Local energies for hard-core bosons on a graph of six sites and seven bonds

The bonds ⟨ij⟩ are 1–2, 1–3, 2–3, 2–4, 3–4, 4–5, 4–6. N bosons, at most one to a site, have H = Σ [V nᵢnⱼ − t(bᵢ†bⱼ + bⱼ†bᵢ)]. Enclose the lowest eigenvalue E₀ for
  (a) N = 3; t = 3 on 4–5, 4–6 and 1 elsewhere; V = 1 on 2–3, 4–5, 4–6 and 6 elsewhere
  (b) N = 3; t = 1; V = −1
  (c) N = 3; t = 1; V = 6

Bounds are rounded outwards (lower ones down, upper ones up). Percentages come from the rounded numbers as printed.

(a) No off-diagonal element is positive, so by Perron–Frobenius some ground state is nonnegative and has every symmetry. Up to the site permutations (2 3) and (5 6), the amplitudes (with their weights) are ψ₁ on 111000 (1), ψ₂ on 110100 (2), ψ₃ on 110010 (4), ψ₄ on 100110 (2), ψ₅ on 100011 (1), ψ₆ on 011100 (1), ψ₇ on 011010 (2), ψ₈ on 010110 (4), ψ₉ on 010011 (2), ψ₁₀ on 000111 (1). The weight w counts the configurations that share an amplitude. H is symmetric for the squared norm Σ wψ², and ⟨H⟩ = Σ wψ(Hψ)/Σ wψ². On the amplitudes, H acts as
  (Hψ)₁ = 13ψ₁ − 2ψ₂
  (Hψ)₂ = −ψ₁ + 11ψ₂ − 6ψ₃ − ψ₆
  (Hψ)₃ = −3ψ₂ + 5ψ₃ − ψ₄ − ψ₇
  (Hψ)₄ = −2ψ₃ + ψ₄ − 3ψ₅ − 2ψ₈
  (Hψ)₅ = −6ψ₄ − 2ψ₉
  (Hψ)₆ = −2ψ₂ + 13ψ₆ − 6ψ₇
  (Hψ)₇ = −2ψ₃ − 3ψ₆ + ψ₇ − 2ψ₈
  (Hψ)₈ = −ψ₄ − ψ₇ + 6ψ₈ − 3ψ₉
  (Hψ)₉ = −ψ₅ − 6ψ₈ − ψ₉ − ψ₁₀
  (Hψ)₁₀ = −2ψ₉ + 2ψ₁₀
The row sums are 11, 3, 0, −6, −8, 5, −6, 1, −9, 0, so E₀ ≥ −9 (Gershgorin).

For any positive ψ, the lowest level is a weighted average of the entry-by-entry ratios Hψ/ψ, as the overlap of ψ with that nonnegative ground state shows. So the least ratio is a lower bound (Barta), while ⟨H⟩ is an upper bound. ψ = (1, 1, 1, 4, 6, 1, 2, 2, 5, 2) gives Hψ = (11, 3, −4, −20, −34, −1, −7, −9, −25, −6), with ratios of about 11, 3, −4, −5, −5.67, −1, −3.5, −4.5, −5, −3. The least gives E₀ ≥ −17/3 ≥ −5.6667, and ⟨H⟩ = (11 + 6 − 16 − 160 − 204 − 1 − 28 − 72 − 250 − 12)/(1 + 2 + 4 + 32 + 36 + 1 + 8 + 16 + 50 + 4) = −33/7 ≤ −4.7142.

ψ = (1, 1, 2, 12, 19, 2, 4, 5, 13, 4) gives Hψ = (11, −4, −9, −59, −98, 0, −16, −25, −66, −18), with ratios of about 11, −4, −4.5, −4.92, −5.16, 0, −4, −5, −5.08, −4.5. The least gives E₀ ≥ −98/19 ≥ −5.1579, and ⟨H⟩ = (11 − 8 − 72 − 1416 − 1862 − 128 − 500 − 1716 − 72)/(1 + 2 + 16 + 288 + 361 + 4 + 32 + 100 + 338 + 16) = −1921/386 ≤ −4.9766.

Hence −5.1579 ≤ E₀ ≤ −4.9766, a gap of 3.6% of the trial energy's depth below the best unsymmetrized configuration (at 0). Numerically (uncertified) E₀ ≈ −5.0115, so the lower bound has 81% of the slack.

(b) Now
  (Hψ)₁ = −3ψ₁ − 2ψ₂
  (Hψ)₂ = −ψ₁ − 3ψ₂ − 2ψ₃ − ψ₆
  (Hψ)₃ = −ψ₂ − 2ψ₃ − ψ₄ − ψ₇
  (Hψ)₄ = −2ψ₃ − ψ₄ − ψ₅ − 2ψ₈
  (Hψ)₅ = −2ψ₄ − 2ψ₉
  (Hψ)₆ = −2ψ₂ − 3ψ₆ − 2ψ₇
  (Hψ)₇ = −2ψ₃ − ψ₆ − ψ₇ − 2ψ₈
  (Hψ)₈ = −ψ₄ − ψ₇ − 3ψ₈ − ψ₉
  (Hψ)₉ = −ψ₅ − 2ψ₈ − ψ₉ − ψ₁₀
  (Hψ)₁₀ = −2ψ₉ − 2ψ₁₀
The row sums are −5, −7, −5, −6, −4, −7, −6, −6, −5, −4, so E₀ ≥ −7.

ψ = (4, 5, 3, 3, 2, 6, 4, 3, 2, 1) gives Hψ = (−22, −31, −18, −17, −10, −36, −22, −18, −11, −6), with ratios of about −5.5, −6.2, −6, −5.67, −5, −6, −5.5, −6, −5.5, −6. The least gives E₀ ≥ −31/5 = −6.2, and ⟨H⟩ = (−88 − 310 − 216 − 102 − 20 − 216 − 176 − 216 − 44 − 6)/(16 + 50 + 36 + 18 + 4 + 36 + 32 + 36 + 8 + 1) = −1394/237 ≤ −5.8818.

ψ = (5, 7, 4, 4, 3, 8, 5, 4, 3, 2) gives Hψ = (−29, −42, −24, −23, −14, −48, −29, −24, −16, −10), with ratios of about −5.8, −6, −6, −5.75, −4.67, −6, −5.8, −6, −5.33, −5. The least gives E₀ ≥ −6, and ⟨H⟩ = (−145 − 588 − 384 − 184 − 42 − 384 − 290 − 384 − 96 − 20)/(25 + 98 + 64 + 32 + 9 + 64 + 50 + 64 + 18 + 4) = −2517/428 ≤ −5.8808.

Hence −6 ≤ E₀ ≤ −5.8818, a gap of 4.1% of the trial energy's depth below the best unsymmetrized configuration (at −3). Numerically E₀ ≈ −5.9048, so the lower bound has 81% of the slack.

(c) Now
  (Hψ)₁ = 18ψ₁ − 2ψ₂
  (Hψ)₂ = −ψ₁ + 11ψ₂ − 2ψ₃ − ψ₆
  (Hψ)₃ = −ψ₂ + 5ψ₃ − ψ₄ − ψ₇
  (Hψ)₄ = −2ψ₃ + 6ψ₄ − ψ₅ − 2ψ₈
  (Hψ)₅ = −2ψ₄ − 2ψ₉
  (Hψ)₆ = −2ψ₂ + 18ψ₆ − 2ψ₇
  (Hψ)₇ = −2ψ₃ − ψ₆ + 6ψ₇ − 2ψ₈
  (Hψ)₈ = −ψ₄ − ψ₇ + 11ψ₈ − ψ₉
  (Hψ)₉ = −ψ₅ − 2ψ₈ − ψ₉ − ψ₁₀
  (Hψ)₁₀ = −2ψ₉ + 12ψ₁₀
The row sums are 16, 7, 2, 1, −4, 14, 1, 8, −5, 10, so E₀ ≥ −5.

ψ = (1, 1, 1, 2, 6, 1, 1, 1, 6, 1) gives Hψ = (16, 7, 1, 2, −16, 14, 1, 2, −15, 0), with ratios of about 16, 7, 1, 1, −2.67, 14, 1, 2, −2.5, 0. The least gives E₀ ≥ −8/3 ≥ −2.6667, and ⟨H⟩ = (16 + 14 + 4 + 8 − 96 + 14 + 2 + 8 − 180)/(1 + 2 + 4 + 8 + 36 + 1 + 2 + 4 + 72 + 1) = −210/131 ≤ −1.6030.

ψ = (1, 1, 1, 3, 19, 1, 1, 2, 19, 3) gives Hψ = (16, 7, 0, −7, −44, 14, −1, −1, −45, −2), with ratios of about 16, 7, 0, −2.33, −2.32, 14, −1, −0.5, −2.37, −0.67. The least gives E₀ ≥ −45/19 ≥ −2.3685, and ⟨H⟩ = (16 + 14 − 42 − 836 + 14 − 2 − 8 − 1710 − 6)/(1 + 2 + 4 + 18 + 361 + 1 + 2 + 16 + 722 + 9) = −160/71 ≤ −2.2535.

Hence −2.3685 ≤ E₀ ≤ −2.2535, a gap of 5.1% of the trial energy's depth below the best unsymmetrized configuration (at 0). Numerically E₀ ≈ −2.3093, so the lower bound has 51% of the slack.